Adsorbed layer on the stuffed honeycomb lattice, with V₁, V₁′, V₂, V₂′ and ε_B

The infinite stuffed honeycomb lattice consists of the integer points (x, y), of type A where x − y is divisible by 3 and B elsewhere, with metric R² = x² + xy + y². Each site has an occupation n = 0 or 1, and H = Σ V nᵢnⱼ, counting each pair once, with couplings labelled by symmetry class. A particle also costs ε_B on type B. The particles model adatoms on the top (A) and hollow (B) sites of a close-packed layer, ignoring any lower symmetry of the substrate.

class | R² | example | pairs per site
1 | 1 | (0,0) to (1,0), A–B | 2
1′ | 1 | (1,0) to (0,1), B–B | 1
2 | 3 | (2,0) to (0,1), B–B | 2
2′ | 3 | (0,0) to (1,1), A–A | 1

Bound the least energy per site E₀ at each coverage θ from 0 to 1, for (V₁, V₁′, V₂, V₂′, ε_B) = (8, 2, 2, 1, 4) and (5, 4, 3, −2, 2).

With spatial averages θ = ⟨n⟩ and P = ⟨nᵢnⱼ⟩, the energy per site is E = 2V₁P₁ + V₁′P₁′ + 2V₂P₂ + V₂′P₂′ + (2/3)ε_B θ_B. An inequality that holds in every state of a small cluster can be averaged over all the cluster's symmetry images. That makes it a linear constraint on these moments in any configuration, periodic or not. Below, a, b, c, … are the values on a cluster's sites, in order, and brackets give the classes of their pairs. Coexisting domains of two structures attain the chord between their points (θ, E). Kanamori's method proves a chord to be E₀ by writing E minus the chord as a sum of nonnegative terms. Overall θ = (θ_A + 2θ_B)/3.

For (8, 2, 2, 1, 4), E = (8/3)θ_B + 16P₁ + 2P₁′ + 4P₂ + P₂′. A search of periodic cells suggests these structures, with moments (θ_A, θ_B, P₁, P₁′, P₂, P₂′):
I: the empty lattice; (0, 0, 0, 0, 0, 0); θ = 0, E = 0
II: particles only at (0,0), with periods (3,0), (0,3) (9-site √3×√3 cell); (1/3, 0, 0, 0, 0, 0); θ = 1/9, E = 0
III: particles only at (0,0), (2,2), with periods (3,0), (0,3) (9-site √3×√3 cell); (2/3, 0, 0, 0, 0, 1/3); θ = 2/9, E = 1/3
IV: particles on type A and vacancies on type B; (1, 0, 0, 0, 0, 1); θ = 1/3, E = 1
V: vacancies on type A and particles on type B; (0, 1, 0, 1, 1, 0); θ = 2/3, E = 26/3
VI: vacancies only at (0,0), (2,2), with periods (3,0), (0,3) (9-site √3×√3 cell); (1/3, 1, 1/3, 1, 1, 0); θ = 7/9, E = 14
VII: vacancies only at (0,0), with periods (3,0), (0,3) (9-site √3×√3 cell); (2/3, 1, 2/3, 1, 1, 1/3); θ = 8/9, E = 59/3
VIII: the full lattice; (1, 1, 1, 1, 1, 1); θ = 1, E = 77/3

Chord I–II is exact, as E = (8/3)θ_B + 16P₁ + 2P₁′ + 4P₂ + P₂′ ≥ 0.
On the equilateral triangle a (2,−1), b (0,0), c (1,1) [types AAA; all pairs in class 2′], the integer N = a+b+c has ⟨N⟩ = 3θ_A and ⟨N²⟩ = 3θ_A + 6P₂′, so (N−1)(N−2) ≥ 0 gives L₁ = 1 − 3θ_A + 3P₂′ ≥ 0.
Chord II–III is exact, as E − (3θ − 1/3) = (1/3)L₁ + (2/3)θ_B + 16P₁ + 2P₁′ + 4P₂ ≥ 0.
On the rhombus a (0,0), b (1,0), c (0,1), d (1,1) [types ABBA; ab, ac, bd, cd in class 1; bc in 1′; ad in 2′], N = a+b+c+d has ⟨N⟩ = 2θ_A + 2θ_B and ⟨N²⟩ = 2θ_A + 2θ_B + 8P₁ + 2P₁′ + 2P₂′, so (N−1)(N−2) ≥ 0 gives L₂ = 1 − 2θ_A − 2θ_B + 4P₁ + P₁′ + P₂′ ≥ 0.
Chord III–IV is exact, as E − (6θ − 1) = L₂ + (2/3)θ_B + 12P₁ + P₁′ + 4P₂ ≥ 0.
On (0,0), (1,0) [types AB; in class 1], L₃ = ⟨(1−a)(1−b)⟩ = 1 − θ_A − θ_B + P₁ ≥ 0.
On (−1,0), (0,0), (0,1) [types BAB; ab, bc in 1; ac in 2], (a+b+c−1)(a+b+c−2) ≥ 0 gives L₄ = 1 − θ_A − 2θ_B + 2P₁ + P₂ ≥ 0.
On (0,0), (1,0), (0,1) [types ABB; ab, ac in 1; bc in 1′], (a+b+c−1)(a+b+c−2) ≥ 0 gives L₅ = 1 − θ_A − 2θ_B + 2P₁ + P₁′ ≥ 0.
Chord IV–V is exact, as E − (23θ − 20/3) = L₂ + (2/3)L₃ + 4L₄ + L₅ + (4/3)P₁ ≥ 0.
On (2,0), (0,1) [types BB; in class 2], L₆ = ⟨(1−a)(1−b)⟩ = 1 − 2θ_B + P₂ ≥ 0.
On (1,0), (0,1) [types BB; in class 1′], L₇ = ⟨(1−a)(1−b)⟩ = 1 − 2θ_B + P₁′ ≥ 0.
Chord V–VI is exact, as E − (48θ − 70/3) = 16L₃ + 4L₆ + 2L₇ + (4/3)(1 − θ_B) + P₂′ ≥ 0.
Chord VI–VII is exact, as E − (51θ − 77/3) = (1/3)L₁ + 16L₃ + 4L₆ + 2L₇ + (10/3)(1 − θ_B) ≥ 0.
On (0,0), (1,1) [types AA; in class 2′], L₈ = ⟨(1−a)(1−b)⟩ = 1 − 2θ_A + P₂′ ≥ 0.
Chord VII–VIII is exact, as E − (54θ − 85/3) = 16L₃ + 4L₆ + 2L₇ + L₈ + (16/3)(1 − θ_B) ≥ 0.

So at chemical potential μ the ground state has θ = 1/9 for 0 < μ < 3, θ = 2/9 for 3 < μ < 6, θ = 1/3 for 6 < μ < 23, θ = 2/3 for 23 < μ < 48, θ = 7/9 for 48 < μ < 51 and θ = 8/9 for 51 < μ < 54. A linear program at fixed θ also bounds E₀, starting from the range that the one-site moments leave each term alone (Fréchet's inequalities). The table gives its bound at the θ of II, III, IV, V, VI and VII as larger clusters are admitted, and the worst gap there, relative to the 10/3 by which V beats a random arrangement with the same θ, which has E = 12.

θ | 1/9 | 2/9 | 1/3 | 2/3 | 7/9 | 8/9 | gap
each term alone (Fréchet) | 0 | 2/9 | 2/3 | 26/3 | 14 | 59/3 | 10%
plus L on ≤ 3 sites | 0 | 1/3 | 7/9 | 26/3 | 14 | 59/3 | 6.7%
plus L on ≤ 4 sites | 0 | 1/3 | 1 | 26/3 | 14 | 59/3 | 0

For (5, 4, 3, −2, 2), E = (4/3)θ_B + 10P₁ + 4P₁′ + 6P₂ − 2P₂′. The candidates are:
I: θ = 0, E = 0
IV: θ = 1/3, E = −2
IX: particles only at (0,0), (3,0), (0,1), (1,1), (2,1), (0,3), with periods (2,2), (−2,4) (12-site 2×2 cell); (1, 1/4, 1/4, 0, 0, 1); θ = 1/2, E = 5/6
X: vacancies only at (1,0), (2,0), (0,1), (0,2), with periods (3,0), (0,3) (9-site √3×√3 cell); (1, 1/3, 1/3, 1/9, 0, 1); θ = 5/9, E = 20/9
XI: vacancies only where x − y ≡ 1, 5 mod 6 (6-site cell); (1, 1/2, 1/2, 1/6, 1/6, 1); θ = 2/3, E = 16/3
XII: vacancies only at (1,0), (0,1), with periods (3,0), (0,3) (9-site √3×√3 cell); (1, 2/3, 2/3, 4/9, 1/3, 1); θ = 7/9, E = 28/3
XIII: vacancies only at (0,1), (2,1), with periods (2,2), (−2,4) (12-site 2×2 cell); (1, 3/4, 3/4, 1/2, 1/2, 1); θ = 5/6, E = 23/2
VIII: θ = 1, E = 58/3

On the sites of L₈, L₉ = ⟨b(1−a)⟩ = θ_A − P₂′ ≥ 0.
Chord I–IV is exact, as E + 6θ = 2L₉ + (16/3)θ_B + 10P₁ + 4P₁′ + 6P₂ ≥ 0.
Chord IV–IX is exact, as E − (17θ − 23/3) = (16/3)L₃ + (7/3)L₄ + 2L₉ + 4P₁′ + (11/3)P₂ ≥ 0.
On the centred triangle a (1,−1), b (1,0), c (2,0), d (0,1) [types BBBB; ab, bc, bd in 1′; ac, ad, cd in 2], N = a+b+c+d has ⟨N⟩ = 4θ_B and ⟨N²⟩ = 4θ_B + 6P₁′ + 6P₂, so (N−1)(N−2) ≥ 0 gives L₁₀ = 1 − 4θ_B + 3P₁′ + 3P₂ ≥ 0.
Chord IX–X is exact, as E − (25θ − 35/3) = 10L₃ + (5/3)L₉ + (4/3)L₁₀ + 2P₂ + (1/3)(1 − P₂′) ≥ 0.
On (2,0), (0,1), (1,2) [types BBB; all pairs in class 2], (a+b+c−1)(a+b+c−2) ≥ 0 gives L₁₁ = 1 − 3θ_B + 3P₂ ≥ 0.
Chord X–XI is exact, as E − (28θ − 40/3) = 10L₃ + (2/3)L₉ + (4/3)L₁₀ + (2/3)L₁₁ + (4/3)(1 − P₂′) ≥ 0.
On the sites of L₁₀, N = a+b+c+d has ⟨N⟩ = 4θ_B and ⟨N²⟩ = 4θ_B + 6P₁′ + 6P₂, so (N−2)(N−3) ≥ 0 gives L₁₂ = 3 − 8θ_B + 3P₁′ + 3P₂ ≥ 0.
Chord XI–XII is exact, as E − (36θ − 56/3) = 10L₃ + (2/3)L₁₁ + (4/3)L₁₂ + 2(1 − θ_A) + 2(1 − P₂′) ≥ 0.
Chord XII–XIII is exact, as E − (39θ − 21) = 10L₃ + 2L₆ + (4/3)L₁₂ + 3(1 − θ_A) + 2(1 − P₂′) ≥ 0.
Chord XIII–VIII is exact, as E − (47θ − 83/3) = 10L₃ + 6L₆ + 4L₇ + (17/3)(1 − θ_A) + 2(1 − P₂′) ≥ 0.
So θ = 1/3 for −6 < μ < 17, θ = 1/2 for 17 < μ < 25, θ = 5/9 for 25 < μ < 28, θ = 2/3 for 28 < μ < 36, θ = 7/9 for 36 < μ < 39 and θ = 5/6 for 39 < μ < 47.

The searches whose results were kept took 0.3 s.